Spin conditions in density-matrix bounds: XeO⁺, (9e, 6o)

The bond length is set to 1.91 Å. H is the Coulomb Hamiltonian of 9 electrons in the 6 natural orbitals of a ²B₂ CASSCF/def2-SVP (core potential on Xe) solution, with 12 inner orbitals (7 a₁, 1 a₂, 2 b₁, 2 b₂) kept full. This finite model is defined by its integrals in double precision, and its lower bounds say nothing about the continuum.

Orbitals (C2v labels; main atomic weights):
1 (b₁): π; Xe 5p 82%, O 2p 16%
2 (b₁): π*; O 2p 83%, Xe 5p 16%
3 (b₂): Xe 5pπ
4 (a₁): σ; O 2p 53%, Xe 5p 43%
5 (b₂): O 2pπ
6 (a₁): σ*; Xe 5p 48%, O 2p 42%

The determinant Φ with occupations |222210⟩ and unpaired spins up lies at −402.5639 hartree. E is H's lowest doublet eigenvalue, in millihartree (mEh) from there, and −E will be called the correlation energy. How much does each way of imposing the spin tighten the lower bound, and can the bounds order the doublet and the quartet of this H?

Energy bounds are rounded outwards (lower ones down, upper ones up). The gaps and percentages that follow come from the printed numbers, and are rounded up where marked ≤.

⟨H⟩ is linear in the one- and two-electron density matrices (the moments), so its minimum under conditions that every state obeys is a lower bound, here certified in interval arithmetic. The minimizing moments are called the optimum. With annihilators a, occupations n = a†a and their total N, ⟨B†B⟩ ≥ 0 for any linear combination B of monomials aa (D), a†a† (Q) or a†a (G). For aaa (T1) or a†aa (T2), the three-electron terms cancel in ⟨B†B + BB†⟩ ≥ 0. T2′ is ⟨B†B + CC†⟩ ≥ 0, where C is of type a†aa and B adds single annihilators to it.

Full CI (18 ²B₂ functions) gives a state Ψ with the leading weights |222210⟩ 0.945, |222012⟩ 0.036, |221121⟩ 0.0092, |222111⟩ 0.0066, |202212⟩ 0.0012, |221022⟩ 0.00099 and occupations 2.000, 1.997, 1.989, 1.909, 1.010, 0.094. Ψ proves E ≤ −47.758 and is numerically exact, so a lower bound's gap to that is its own slack. The lowest quartet (⁴A₂, led by |212211⟩ 0.921, |211221⟩ 0.026) is at most 67.613.

With only ⟨X(N − 9)⟩ = 0, for X = 1 or a†a, every spin is admitted. ⟨X(S_z − 1/2)⟩ = 0 admits every S ≥ 1/2. ⟨S²⟩ = 3/4 can also be put on spin-averaged moments. One can also fix ⟨S²⟩ together with any S_z of the doublet. In the top component, S_z = 1/2, which is Ψ's and has 5 ↑ and 4 ↓ electrons, ⟨S₋S₊⟩ = 3/4 − 1/2×3/2 = 0, so ⟨XS₊⟩ = 0 as well.

Lower bounds on E, with gaps over the correlation energy:
imposed | moments | DQG | DQG+T1 | DQG+T1+T2′ | seconds | ⟨S²⟩ at DQG
no spin | 120 | −52.03 (8.9%) | −50.59 (5.9%) | −47.992 (0.49%) | 0.07/0.1/0.3 | 0.73
S², averaged | 120 | −51.77 (8.4%) | −50.49 (5.7%) | −47.979 (0.46%) | 0.05/0.08/0.3 | 0.75
S_z = 1/2 alone | 276 | −48.587 (1.7%) | −48.340 (1.2%) | −47.759 (≤ 0.0021%) | 0.1/0.2/1.2 | 0.76
S², S_z = 1/2, S₊ | 276 | −48.497 (1.5%) | −48.305 (1.1%) | −47.759 (≤ 0.0021%) | 0.2/0.3/1.1 | 0.75

The top component closes 82% of the averaged DQG gap.

Even in the top component, the DQG optimum violates T1, for example on orbitals 2 [π*], 4 [σ] and 6 [σ*]. Take B₁ = a₄↓a₂↓a₂↑ and B₂ = a₆↓a₆↑a₄↓ (braces are anticommutators).
rounded mean of | Ψ | DQG
{B₁†, B₁} = n₂↑n₂↓n₄↓ + (1−n₂↑)(1−n₂↓)(1−n₄↓) = 1 − n₂↑ − n₂↓ − n₄↓ + n₂↑n₂↓ + n₂↑n₄↓ + n₂↓n₄↓ | 0.95201 | 0.93994
{B₂†, B₂} = n₄↓n₆↑n₆↓ + (1−n₄↓)(1−n₆↑)(1−n₆↓) | 0.00187 | 0.00146
{B₁†, B₂} = [n₄↓ + (1−n₄↓)]a†₂↑a†₂↓a₆↓a₆↑ = a†₂↑a†₂↓a₆↓a₆↑ | −0.03326 | −0.03942
In the last column the cross term's size exceeds the Cauchy–Schwarz limit √(0.93994×0.00146) = 0.03704. For B = B₁ + 20B₂, ⟨B†B + BB†⟩ = 0.93994 + 400×0.00146 − 40×0.03942 = −0.05286, against 0.36961 in Ψ. Alone, this 2×2 block gives E ≥ −48.495, closing 0.3% of the gap.

There too, the DQG optimum violates T2, for example on orbitals 4 [σ], 5 [O 2pπ] and 6 [σ*]. Take B₁ = a†₅↑a₆↓a₅↓ and B₂ = a†₆↑a₆↓a₄↓.
rounded mean of | Ψ | DQG
{B₁†, B₁} = (1−n₅↑)n₅↓n₆↓ + n₅↑(1−n₅↓)(1−n₆↓) = n₅↑ − n₅↑n₅↓ − n₅↑n₆↓ + n₅↓n₆↓ | 0.9461 | 0.9329
{B₂†, B₂} = n₄↓(1−n₆↑)n₆↓ + (1−n₄↓)n₆↑(1−n₆↓) | 0.0045 | 0.0032
{B₁†, B₂} = −[n₆↓ + (1−n₆↓)]a†₅↓a†₆↑a₅↑a₄↓ = −a†₅↓a†₆↑a₅↑a₄↓ | −0.0645 | −0.0620
In the last column the cross term's size exceeds the Cauchy–Schwarz limit √(0.9329×0.0032) = 0.0546. For B = B₁ + 12B₂, ⟨B†B + BB†⟩ = 0.9329 + 144×0.0032 − 24×0.0620 = −0.0943, against 0.0461 in Ψ. Alone, this 2×2 block gives E ≥ −48.439, closing 7.8% of the gap.

With averaged moments, the DQG optimum violates T1, for example on orbitals 2 [π*], 4 [σ] and 6 [σ*]. Take B₁ = a₆↑a₂↓a₂↑ and B₂ = a₆↑a₄↓a₄↑.
rounded mean of | averaged Ψ | DQG
{B₁†, B₁} = n₂↑n₂↓n₆↑ + (1−n₂↑)(1−n₂↓)(1−n₆↑) = 1 − n₂↑ − n₂↓ − n₆↑ + n₂↑n₂↓ + n₂↑n₆↑ + n₂↓n₆↑ | 0.0460 | 0.0495
{B₂†, B₂} = n₄↑n₄↓n₆↑ + (1−n₄↑)(1−n₄↓)(1−n₆↑) | 0.0019 | −0.0003
{B₁†, B₂} = [n₆↑ + (1−n₆↑)]a†₂↑a†₂↓a₄↓a₄↑ = a†₂↑a†₂↓a₄↓a₄↑ | 0.0062 | 0.0111
The last column's −0.0003 for B₂ is already impossible, and the cross term makes it worse. For B = B₁ − 3B₂, ⟨B†B + BB†⟩ = 0.0495 − 9×0.0003 − 6×0.0111 = −0.0198, against 0.0259 in the averaged Ψ.

The quartet is bounded with averaged moments and ⟨S²⟩ = 15/4. With the top component's bounds and the two trial energies, that encloses its height above the doublet.
conditions | quartet ≥ | at least | at most
DQG | 67.369 | 67.369 − (−47.758) = 115.127 | 67.613 − (−48.497) = 116.110
DQG+T1 | 67.369 | 67.369 − (−47.758) = 115.127 | 67.613 − (−48.305) = 115.918
DQG+T1+T2′ | 67.597 | 67.597 − (−47.758) = 115.355 | 67.613 − (−47.759) = 115.372
DQG proves that the doublet is the lower of the two in these orbitals, and the last rung pins the splitting to a width of 0.017, or 0.015% of the trial energies' difference.